Testing a 2-RDM bound against second-order perturbation theory: 6 electrons in 5 orbitals of the molecule C=BN with its B–N bond stretched to 2.40 Å

The molecule CH₄BN (SMILES C=BN), with its B–N bond stretched from 1.36 to 2.40 Å. Its heavy atoms lie along z. Bond lengths in Å: C–B 1.39. We keep 6 electrons in 5 localized RHF/cc-pVDZ orbitals, and freeze the other 16. Filled in the mean field: 1 = σ(B–N), 2 = πx(C–B), 3 = py(N). Empty: 4 = σ*(B–N), 5 = πx*(C–B).

H = Σ h_pq E_pq + ½ Σ (pq|rs)(E_pq E_rs − δ_qr E_ps), where E_pq = a_p†a_q + b_p†b_q, and a and b annihilate up and down electrons. Our bounds are for this finite model, defined by these rounded integrals, with h_pq = h_qp, (pq|rs) = (qp|rs) = (rs|pq) and all others zero. All energies are in millihartree.
h11 = −2302, h22 = −1567, h33 = −2194, h44 = −2027, h55 = −1380, h14 = 245, h25 = 136
(11|11) = 503, (11|22) = 229, (11|33) = 454, (11|44) = 484, (11|55) = 268, (22|22) = 432, (22|33) = 161, (22|44) = 274, (22|55) = 423, (33|33) = 628, (33|44) = 419, (33|55) = 182, (44|44) = 517, (44|55) = 323, (55|55) = 447
(12|12) = 6, (13|13) = 33, (14|14) = 162, (15|15) = 15, (24|24) = 9, (25|25) = 117, (34|34) = 19, (45|45) = 24
(11|14) = −72, (11|25) = −60, (22|14) = 68, (22|25) = 41, (33|14) = −162, (33|25) = −33, (44|14) = −18, (44|25) = −77, (55|14) = 84, (55|25) = 15
(12|15) = −8, (12|24) = 7, (12|45) = −11, (13|34) = −21, (14|25) = −26, (15|24) = −10, (15|45) = 18, (24|45) = −14

To see why a bound on the energy E of the lowest singlet is loose, we weaken the correlation. Let F = Σ ε_p n_p, where ε is the diagonal of the Fock matrix, and replace H by F + λ(H − F). Does the bound get the energy right to second order in λ, and which conditions make it do so? The variational 2-RDM (two-electron reduced density matrix) lower bound, or bootstrap, is a semidefinite program. Its unknowns are the one- and two-body moments (expectation values), and it minimizes ⟨H⟩ under conditions that the true state meets. The moments that it finds, the minimizer, need not be those of any state. They can be taken real, and averaged over spin rotations and the changes of orbitals' signs that leave H unchanged. We start with the sum rules ⟨N⟩ = 6, ⟨E_pq N⟩ = 6⟨E_pq⟩ and ⟨S²⟩ = 0, and with ⟨O†O⟩ ≥ 0 for every O that removes two electrons (the P condition), adds two (Q) or moves one (G). At each step we try further conditions, shortlist them by their results, and from that list keep the cheapest that gains at least two thirds as much as the best, as λ → 0 when we aim at weak coupling and otherwise at λ = 1. But if we aim at weak coupling and some get the second order right, we keep the cheapest of those.

For orbital 1, say, α1 = a1†a1, β1 = b1†b1, α1′ = 1 − α1, n1 = E11, m1 = 2 − n1, S1 is its spin, and z1, s1 and d1 project on zero, single and double occupation. A configuration lists the number of electrons in each orbital. The upper bound comes from a trial state, here the lowest singlet eigenvector, at −7329.371. Its main configurations, with their weights rounded down, are 22200 90.5%, 02220 5.4%, 20202 3.0%, 11211 0.43%, 00222 0.19%, 12210 0.15%. Numbers are computed in floating point unless they are called proved. Proved bounds are rounded outwards. Unproved energies and gains can be off by 1 in their last digit, as we round them so that they add up. Working uses the printed numbers, an expectation value given without working uses the unrounded moments, and a 0 may be a small number rounded.

The ε_p = h_pp + Σ_i [2(pp|ii) − (pi|pi)], summed over filled i, are −472, −361, −369, 137 and 234. The mean-field determinant has ⟨H⟩ = −7265.
Second-order perturbation theory lowers the energy by λ² times the sum over excitations of a squared matrix element divided by the rise in F. That is 162²/1218 ≈ 21.55 for 11→44, 117²/1190 ≈ 11.50 for 22→55, 4(26² − (−26)·(−10) + 10²)/1204 ≈ 1.71 for 12→45, 19²/1012 ≈ 0.36 for 33→44, 15²/1412 ≈ 0.16 for 11→55, 9²/996 ≈ 0.08 for 22→44 and 0.01 for the rest, which add up to 35.37.

At λ = 1, ½ and ¼, the lowest singlet's energy less the determinant's, divided by λ², is −64.371, −45.791 and −39.911. The gaps that P, Q and G leave, divided by λ², are 2.162, 1.389 and 1.152. Their limit as λ → 0 comes from another semidefinite program, for the first- and second-order changes in the moments, and is 0.968. It isn't zero, so P, Q and G get even the second-order energy wrong.

Step 1. We aim at weak coupling, and look at λ = ¼, with the lowest eigenvector there as the trial state. We show a few of the moments, rounded, in units of 10⁻⁵. We mostly pick ones that differ a lot from the trial state's, or that a test below depends on.
moment | meaning | trial state | minimizer
z1 | σ(B–N) empty | 143 | 148
m1m2 | holes in σ(B–N) times holes in πx(C–B) | 10 | 43
m2n4 | holes in πx(C–B) times electrons in σ*(B–N) | 12 | 43
n4n5 | electrons in σ*(B–N) times electrons in πx*(C–B) | 10 | 44
E41² | a pair from σ(B–N) to σ*(B–N) | −7531 | −7628
E52² | a pair from πx(C–B) to πx*(C–B) | −5571 | −5750
E12E54 | electrons from πx(C–B) to σ(B–N) and from σ*(B–N) to πx*(C–B) | 110 | 153
Against the trial state, the minimizer changes the terms of H that move no electrons by +0.074. Among the others, it saves most on moving a pair from πx(C–B) to πx*(C–B) (−0.052), then a pair from σ(B–N) to σ*(B–N) (−0.039), then two electrons from σ(B–N) and πx(C–B) to σ*(B–N) and πx*(C–B) (−0.023).
With K = n4 + n5 electrons excited, ⟨K(K − 1)⟩/⟨K⟩ would be 1 for double excitations alone. It is 1.00 in the trial state and 1.16 in the minimizer, whose excitations come in larger bunches.

To leading order, a double excitation's probability is the square of its amplitude, the moment that moves two electrons from given filled to given empty spin orbitals. So the sum of those squares, divided by half the number of excited electrons, should be at most 1 to that order. It is 0.998 in the trial state and 1.037 in the minimizer, which gets more amplitude than it pays for in excited electrons.

To find the numbered tests, we scan thousands of simple inequalities at the minimizer, and pick a few that it breaks, favouring short ones with a large estimated gain.

Erdahl's T2 condition is ⟨O†O + OO†⟩ ≥ 0 for any sum O of products of a creator followed by two annihilators. The three-body terms cancel.
(1) This tests the amplitude for moving two electrons from πx(C–B) and σ*(B–N) to σ(B–N) and πx*(C–B) with the T2 operators u = E12a5, v = E45a5 and w = E21a5, writing (u,v) for ⟨u†v + vu†⟩.
(u,u) = ⟨m2 − ½ m1m2 + ½ m1n5 − ½ m2n5 − 2 S1·S2⟩ = 175 − ½(43) + ½(44) − ½(345) − 2(−2) = 7
(v,v) = ⟨½ n4 + d5 − ½ n4n5⟩ = ½(306) + 85 − ½(44) = 216
(w,w) = ⟨m1 − ½ m1m2 − ½ m1n5 + ½ m2n5 − 2 S1·S2⟩ = 301 − ½(43) − ½(44) + ½(345) − 2(−2) = 434
(u,v) = ⟨½ E12E54⟩ = ½(153) = 76.5
(u,w) = ⟨E21²⟩ = 64
(v,w) = ⟨½ E21E54⟩ = ½(5) = 2.5
For O = 8u − 3v − w, (O,O) = 64(7) + 9(216) + 434 − 48(76.5) − 16(64) + 6(2.5) = −1855, which is impossible. The trial state gives 402.

(2) This tests the amplitude for moving two electrons from πx(C–B) and σ*(B–N) to σ(B–N) and πx*(C–B) with the T2 operators u = b1†a1a4, v = b1†a2a5 and w = b2†a1a5.
(u,u) = ⟨α1β1′α4 + α1′β1α4′⟩ = ⟨½ m1 − z1 + ⅔ S1·S4⟩ = ½(301) − 148 + ⅔(−4) ≈ −0.2, which is already impossible
(v,v) = ⟨β1′α2α5 + β1α2′α5′⟩ = ⟨½ m2 − ¼ m1m2 + ¼ m1n5 − ¼ m2n5 + ⅓ S1·S2 + ⅓ S1·S5 + ⅓ S2·S5⟩ = ½(175) − ¼(43) + ¼(44) − ¼(345) + ⅓(−2) + ⅓(3) + ⅓(−3) ≈ 0.8
(w,w) = ⟨α1β2′α5 + α1′β2α5′⟩ = ⟨½ m1 − ¼ m1m2 − ¼ m1n5 + ¼ m2n5 + ⅓ S1·S2 + ⅓ S1·S5 + ⅓ S2·S5⟩ = ½(301) − ¼(43) − ¼(44) + ¼(345) + ⅓(−2) + ⅓(3) + ⅓(−3) ≈ 214
(u,v) = ⟨a2†a5†a4a1⟩ = ⟨⅙ E21E54 − ⅙ E51E24⟩ = ⅙(5) − ⅙(5) = 0
(u,w) = ⟨−a5†b1†b2a4⟩ = ⟨−⅓ E12E54 − ⅙ E52E14⟩ = −⅓(153) − ⅙(−111) = −32.5
(v,w) = ⟨−a2†b2†b1a1⟩ = ⟨−½ E21²⟩ = −½(64) = −32
For O = 6u + 4v + w, (O,O) = 36(−0.2) + 16(0.8) + 214 + 48(0) + 12(−32.5) + 8(−32) ≈ −426, which is impossible. The trial state gives 17.2.

T1 is like T2, but for products of three annihilators. T2′ extends T2 by letting each of its two squares add its own single annihilators, on any of the same orbitals, to O. Braces limit O to some orbitals. Three sets in braces give the orbitals for each of O's three factors. Doublet or quartet limits O to that spin.
A condition's cost is its number of Lagrange multipliers: one for an equation or inequality, and r(r + 1)/2 for each spin block with r rows, which makes 1000 for P, Q and G.
Several candidates are chosen in advance, with each factor on all the filled or all the empty orbitals. They include two blocks of T2′ that we already expect, together, to get the second order right. To search for good orbitals for another condition, we estimate the gains of many choices at the λ that we look at, solve with up to three of the most promising, and list the best at that λ. Other candidates may just take the orbitals of a numbered test. In all we solve with 21 conditions, and list 13.
condition | cost | gap/λ² at 1 | at ½ | at ¼ | as λ → 0
T1 on {1,2,3}{4,5}{4,5} | 84 | 0.762 | 0.299 | 0.223 | 0.220
(1) for every choice of orbitals | 120 | 0.980 | 0.585 | 0.531 | 0.497
(2) for every choice of orbitals | 120 | 1.472 | 0.279 | 0.183 | 0.144
T2 on {4,5}†{1,2,3}{1,2,3} | 192 | 2.162 | 1.389 | 1.152 | 0.968
T1 on {1,2,4,5} | 220 | 0.332 | 0.089 | 0.040 | 0.052
T2′ on {1,2,3}†{4,5}{4,5} | 259 | 1.103 | 0.330 | 0.147 | 0.040
T2 on {4,5}†{1,2,3}{4,5} | 378 | 0.561 | 0.097 | 0.031 | 0.017
T2 on {2,4,5}†{1,2}{4,5} | 378 | 0.481 | 0.082 | 0.028 | 0.017
T2′ on {4,5}†{1,2,3}{1,2,3} | 427 | 1.335 | 0.350 | 0.160 | 0.046
T2′ on {1,2,4,5}†{2}{2,4,5} | 442 | 0.592 | 0.100 | 0.045 | 0.043
T2′ on {1,2,4}†{1,2}{1,5} | 480 | 0.417 | 0.086 | 0.039 | 0.027
T2′ on {1,2,3}†{4,5}{4,5} plus T2′ on {4,5}†{1,2,3}{1,2,3} | 686 | 0.978 | 0.291 | 0.121 | 0.000
doublet T1 | 820 | 0.257 | 0.041 | 0.009 | 0.000
The cheapest that gets the second order right, to these digits, is T2′ on {1,2,3}†{4,5}{4,5} plus T2′ on {4,5}†{1,2,3}{1,2,3}. We keep T2′ on {1,2,3}†{4,5}{4,5} plus T2′ on {4,5}†{1,2,3}{1,2,3}.

Step 2. We aim at full strength, and look at λ = 1. The unit is now 10⁻⁴.
moment | meaning | trial state | minimizer
m1m2 | holes in σ(B–N) times holes in πx(C–B) | 121 | 396
m1n4 | holes in σ(B–N) times electrons in σ*(B–N) | 2328 | 2402
m2n4 | holes in πx(C–B) times electrons in σ*(B–N) | 122 | 374
E12E54 | electrons from πx(C–B) to σ(B–N) and from σ*(B–N) to πx*(C–B) | 544 | 705
E41E52 | electrons from σ(B–N) to σ*(B–N) and from πx(C–B) to πx*(C–B) | 560 | 755
Against the trial state, the minimizer changes the terms of H that move no electrons by +2.08. Among the others, it saves most on moving two electrons from σ(B–N) and πx(C–B) to σ*(B–N) and πx*(C–B) (−1.22), then an electron from πx(C–B) to πx*(C–B) (−0.63), then an electron from σ(B–N) to σ*(B–N) (−0.50).
⟨K(K − 1)⟩/⟨K⟩ is 1.34, against 1.07 in the trial state.

(3) An odd number of electrons in py(N) and σ*(B–N) leaves a net spin. With Y = 2 m1 + m3 − n4 − 1 and T = S3 + S4, Y + 2Tz is odd, so its square is at least 1, and averaging over rotations gives 3Y² + 4T² ≥ 3.
⟨Y²⟩ = ⟨1 − m3 + 3 n4 + 8 z1 + 2 z3 + 2 d4 + 4 m1m3 − 4 m1n4 − 2 m3n4⟩ = 10000 − 15 + 3(1237) + 8(577) + 2(6) + 2(610) + 4(2) − 4(2402) − 2(26) = 9892
⟨T²⟩ = ⟨¾ s3 + ¾ s4 + 2 S3·S4⟩ = ¾(4) + ¾(16) + 2(−1) = 13
⟨3Y² + 4T² − 3⟩ = 3(9892) + 4(13) − 30000 = −272, which is impossible. The trial state gives 16.4.

(4) This tests the amplitude for moving two electrons from πx(C–B) and σ*(B–N) to σ(B–N) and πx*(C–B) with the T2 operators u = b5†a2a5, v = b4†a2a4 and w = b4†a1a5.
(u,u) = ⟨α2α5β5′ + α2′α5′β5⟩ = ⟨½ n5 − d5 + ⅔ S2·S5⟩ = ½(727) − 363 + ⅔(−1) ≈ −0.2, which is already impossible
(v,v) = ⟨α2α4β4′ + α2′α4′β4⟩ = ⟨½ n4 − d4 + ⅔ S2·S4⟩ = ½(1237) − 610 + ⅔(−1) ≈ 7.8
(w,w) = ⟨α1β4′α5 + α1′β4α5′⟩ = ⟨½ n5 + ¼ m1n4 − ¼ m1n5 − ¼ n4n5 + ⅓ S1·S4 + ⅓ S1·S5 + ⅓ S4·S5⟩ = ½(727) + ¼(2402) − ¼(371) − ¼(344) + ⅓(−10) + ⅓(0) + ⅓(0) ≈ 782
(u,v) = ⟨−a4†b5†b4a5⟩ = ⟨⅔ S4·S5⟩ = ⅔(0) = 0
(u,w) = ⟨−a1†b5†b4a2⟩ = ⟨−⅓ E12E54 − ⅙ E52E14⟩ = −⅓(705) − ⅙(−325) ≈ −181
(v,w) = ⟨a1†a5†a4a2⟩ = ⟨⅙ E12E54 − ⅙ E52E14⟩ = ⅙(705) − ⅙(−325) ≈ 172
For O = 4u − 3v + w, (O,O) = 16(−0.2) + 9(7.8) + 782 − 24(0) + 8(−181) − 6(172) = −1631, which is impossible. The trial state gives 95.

We can ask that a few orbitals have a positive reduced density matrix, with only the electron numbers and spins that the other orbitals can complete. Its higher moments are new unknowns, shared with any other condition on those orbitals.
We solve with 7 conditions, and list 5.
condition | cost | gap/λ² at 1 | at ½ | at ¼ | as λ → 0
density matrix of {1,3,4} | 91 | 0.842 | 0.288 | 0.121 | 0.000
(4) for every choice of orbitals | 120 | 0.586 | 0.195 | 0.084 | 0.000
T1 on {1,2,4,5} | 220 | 0.257 | 0.054 | 0.016 | 0.000
T2 on {4,5}†{1,2,3}{4,5} | 378 | 0.485 | 0.087 | 0.026 | 0.000
T2 on {1,2,5} | 423 | 0.795 | 0.226 | 0.088 | 0.000
We keep T1 on {1,2,4,5}.

Step 3. We aim at full strength, and look at λ = 1. The unit is now 10⁻⁵.
moment | meaning | trial state | minimizer
z1 | σ(B–N) empty | 5675 | 5698
m1m2 | holes in σ(B–N) times holes in πx(C–B) | 1208 | 736
m1n5 | holes in σ(B–N) times electrons in πx*(C–B) | 1228 | 723
E41 | an electron from σ(B–N) to σ*(B–N) | 4064 | 4032
E41m2 | an electron from σ(B–N) to σ*(B–N), times holes in πx(C–B) | 70 | −337
Against the trial state, the minimizer changes the terms of H that move no electrons by +0.667. Among the others, it saves most on moving an electron from σ(B–N) to σ*(B–N) (−0.347), then two electrons from σ(B–N) and πx(C–B) to σ*(B–N) and πx*(C–B) (−0.201), then a pair from py(N) to σ*(B–N) (−0.150).

(5) This tests the amplitude for moving an electron from σ(B–N) to σ*(B–N) with the T2 operators u = b1†a1a2, v = b1†a2a4 and w = b4†a1a2.
(u,u) = ⟨α1β1′α2 + α1′β1α2′⟩ = ⟨½ m1 − z1 + ⅔ S1·S2⟩ = 75
(v,v) = ⟨β1′α2α4 + β1α2′α4′⟩ = ⟨½ m2 − ¼ m1m2 + ¼ m1n4 − ¼ m2n4 + ⅓ S1·S2 + ⅓ S1·S4 + ⅓ S2·S4⟩ = 8843
(w,w) = ⟨α1α2β4′ + α1′α2′β4⟩ = ⟨1 − ½ m1 − ½ m2 − ½ n4 + ¼ m1m2 + ¼ m1n4 + ¼ m2n4 + ⅓ S1·S2 + ⅓ S1·S4 + ⅓ S2·S4⟩ = 90521
(u,v) = ⟨−a4†a1β1′ + a4†a1α2′⟩ = ⟨−½ E41m1 + ⅙ E41m2 + ⅙ E42E21⟩ = 612
(u,w) = ⟨−b4†b1 + b4†b1α1′ + b4†b1α2′⟩ = ⟨−½ E41 + ½ E41m1 + ⅓ E41m2 − ⅙ E42E21⟩ = −2797
(v,w) = ⟨a4†b4†b1a1⟩ = ⟨½ E41²⟩ = −23053
For O = 20u + v + w, (O,O) = 400(75) + 8843 + 90521 + 40(612) + 40(−2797) + 2(−23053) = −4142, which is impossible. The trial state gives 6364.

(6) An odd number of electrons in σ(B–N), πx(C–B), σ*(B–N) and πx*(C–B) leaves a net spin. With Y = m1 − m2 − n4 + n5 + 1 and T = S1 + S2 + S4 + S5, Y + 2Tz is odd, so 3Y² + 4T² ≥ 3.
⟨Y²⟩ = ⟨1 + 3 m1 − m2 − n4 + 3 n5 + 2 z1 + 2 z2 + 2 d4 + 2 d5 − 2 m1m2 − 2 m1n4 + 2 m1n5 + 2 m2n4 − 2 m2n5 − 2 n4n5⟩ = 99834
⟨T²⟩ = ⟨¾ s1 + ¾ s2 + ¾ s4 + ¾ s5 + 2 S1·S2 + 2 S1·S4 + 2 S1·S5 + 2 S2·S4 + 2 S2·S5 + 2 S4·S5⟩ = 47
⟨3Y² + 4T² − 3⟩ = 3(99834) + 4(47) − 300000 = −310, which is impossible. The trial state gives 393.

condition | cost | gap/λ² at 1 | at ½ | at ¼ | as λ → 0
(6) for every choice of orbitals | 30 | 0.253 | 0.054 | 0.016 | 0.000
(5) for every choice of orbitals | 60 | 0.250 | 0.054 | 0.016 | 0.000
T1 on {1,2,3}{4,5}{4,5} | 84 | 0.257 | 0.054 | 0.016 | 0.000
density matrices of {1,2,4}, {1,2,5}, {1,3,4} and {2,4,5} | 364 | 0.119 | 0.025 | 0.007 | 0.000
T2 on {4,5}†{1,2,3}{4,5} | 378 | 0.257 | 0.048 | 0.012 | 0.000
quartet T2 | 1275 | 0.182 | 0.026 | 0.005 | 0.000
We keep the density matrices of {1,2,4}, {1,2,5}, {1,3,4} and {2,4,5}.

At λ = 1 the gap is now 0.119, and the error in the second-order energy has gone from 0.968 to 0.000. Leaving out each addition in turn would lose 0.000, 0.377 and 0.138 at λ = 1. For comparison, P, Q and G would leave 0.257 with all of T1 at a cost of 875, or 0.039 with all of T2′ at a cost of 10455.

For the conditions that we kept, the Lagrange multipliers write H as a constant plus terms with nonnegative expectation values (a sum-of-squares certificate, too long to print). Rounding them and the trial state, checking in exact arithmetic and rounding the result outwards proves −7329.491 ≤ E ≤ −7329.371.
Evaluating the certificate in the trial state shows where the remaining gap is, rounded so as to add up: 0.002 in P, 0.002 in Q, 0.069 in G, 0.018 in T1 on {1,2,4,5} and 0.028 in the density matrices of {1,2,4}, {1,2,5}, {1,3,4} and {2,4,5}. The other condition has under 0.001.